Ten quantum particles joined as a tree with five leaves: bounds from springs

Ten distinguishable particles of mass 1 move in the two-dimensional continuum at zero total momentum. They are bonded along 1–2, 1–3, 2–5, 2–8, 2–9, 2–10, 3–4, 5–6, 6–7, and H = Σpᵢ²/2mᵢ + Σ_bonds v(r), with ħ = 1. Bound the ground-state energy E for v = √r and v = r⁶.

Bounds are rounded outwards (lower ones down, upper ones up), and the constants in their formulas in the safe direction. Percentages come from the printed numbers.

If the kinetic energy is at least Σap², with each p conjugate to its bond, then E is at least the sum of the lowest levels e(a) of ap² + v. The naive split divides each particle's 1/2m equally among its bonds. Any springs kr²/2 on the bonds give a split that wastes nothing: if their ground state has ⟨r²⟩ = D on a bond, then a = kD²/2 and p = Σₗ⟨rₗ·r⟩pₗ/⟨r²⟩ (optimized Hall–Post). In the tables D, a and e are rounded down in turn, and sums count each bond of a row. For k = 1 the normal modes' z = ω² solve (z − 1)²(z³ − 5z² + 6z − 1)(z⁴ − 11z³ + 36z² − 39z + 10) = 0, and are 0.198, 0.368, 1, 1, 1.45, 1.55, 3.08, 3.25, 6.11, so Σω = ΣD ≈ 11.53.
bonds | naive a | D | a
1–2, 2–5 | 1/4 + 1/10 = 7/20 | 1.19444 | 0.71334
1–3, 5–6 | 1/4 + 1/4 = 1/2 | 1.28473 | 0.82526
2–8, 2–9, 2–10 | 1/10 + 1/2 = 3/5 | 1.28558 | 0.82635
3–4, 6–7 | 1/4 + 1/2 = 3/4 | 1.35691 | 0.92060

For v = √r, scaling gives e(a) ≥ 1.51575 a^(1/5). The best springs obey k ∝ 1/D^(3/4), solved by iteration (0.1 s) and rounded.
bond | naive e | e at k = 1 | tuned k | D | a | e
1–2 (×2) | 1.228 | 1.41672 | 1 | 1.20184 | 0.72220 | 1.42023
1–3 (×2) | 1.319 | 1.45863 | 0.92 | 1.33737 | 0.82273 | 1.45773
2–8 (×3) | 1.368 | 1.45901 | 0.92 | 1.33794 | 0.82343 | 1.45798
3–4 (×2) | 1.431 | 1.49087 | 0.87 | 1.45240 | 0.91761 | 1.48990
Summing over bonds gives E ≥ 12.060 (naive), 13.10947 (k = 1) and 13.10966 (tuned k). Parabolas α + 0.265 kr²/2 that touch v lie above it, so envelope theory gives Σα + Σω ≤ 8.560 + 11.085 × √0.265, and E ≤ 14.267. A Gaussian with variances sD has ⟨H⟩ ≤ 2.7711/s + 10.420 s^(1/4), so E ≤ 13.188 at s = 1.05. Write it as exp(−ρ²/4s). Any function of this hyperradius ρ sees at most −0.61580∇² + 5.1123 √ρ in 18 dimensions, the operator that reproduces those terms, so E ≤ 13.175. On a tree, a product of two-body ground states has no cross terms, so E ≤ 9 e(1) ≤ 13.642, as e(1) ≤ 1.51576.
Thus 13.10966 ≤ E ≤ 13.175. Relative to the best upper bound, the three splits fall short by 8.5%, 0.50% and 0.50%, and the envelope misses by 8.3%. Tuning the springs closes under 1% of the gap left at k = 1.

For v = r⁶, scaling gives e(a) ≥ 2.60938 a^(3/4). The best springs obey k ∝ D², solved by iteration (0.1 s) and rounded.
bond | naive e | e at k = 1 | tuned k | D | a | e
1–2 (×2) | 1.187 | 2.0253 | 0.87 | 1.27206 | 0.70388 | 2.0052
1–3 (×2) | 1.551 | 2.2593 | 0.95 | 1.32040 | 0.82814 | 2.2652
2–8 (×3) | 1.778 | 2.2615 | 0.95 | 1.32138 | 0.82937 | 2.2677
3–4 (×2) | 2.102 | 2.4523 | 1 | 1.35892 | 0.92333 | 2.4578
Summing over bonds gives E ≥ 15.014 (naive), 20.2583 (k = 1) and 20.2595 (tuned k). Parabolas α + 3.33 kr²/2 that touch v lie below it, so envelope theory gives Σα + Σω ≥ −6.825 + 11.205 × √3.33, and E ≥ 13.622. A Gaussian with variances sD has ⟨H⟩ ≤ 2.8015/s + 991.75 s³, so E ≤ 21.324 at s = 0.175. Functions of its hyperradius see at most −0.62256∇² + 0.12523 ρ⁶ in 18 dimensions, so E ≤ 21.067. On a tree, a product of two-body ground states has no cross terms, so E ≤ 9 e(1) ≤ 23.485, as e(1) ≤ 2.60939.
Thus 20.2595 ≤ E ≤ 21.067. Relative to the best upper bound, the three splits fall short by 29%, 3.8% and 3.8%, and the envelope misses by 35%. Tuning the springs closes under 1% of the gap left at k = 1.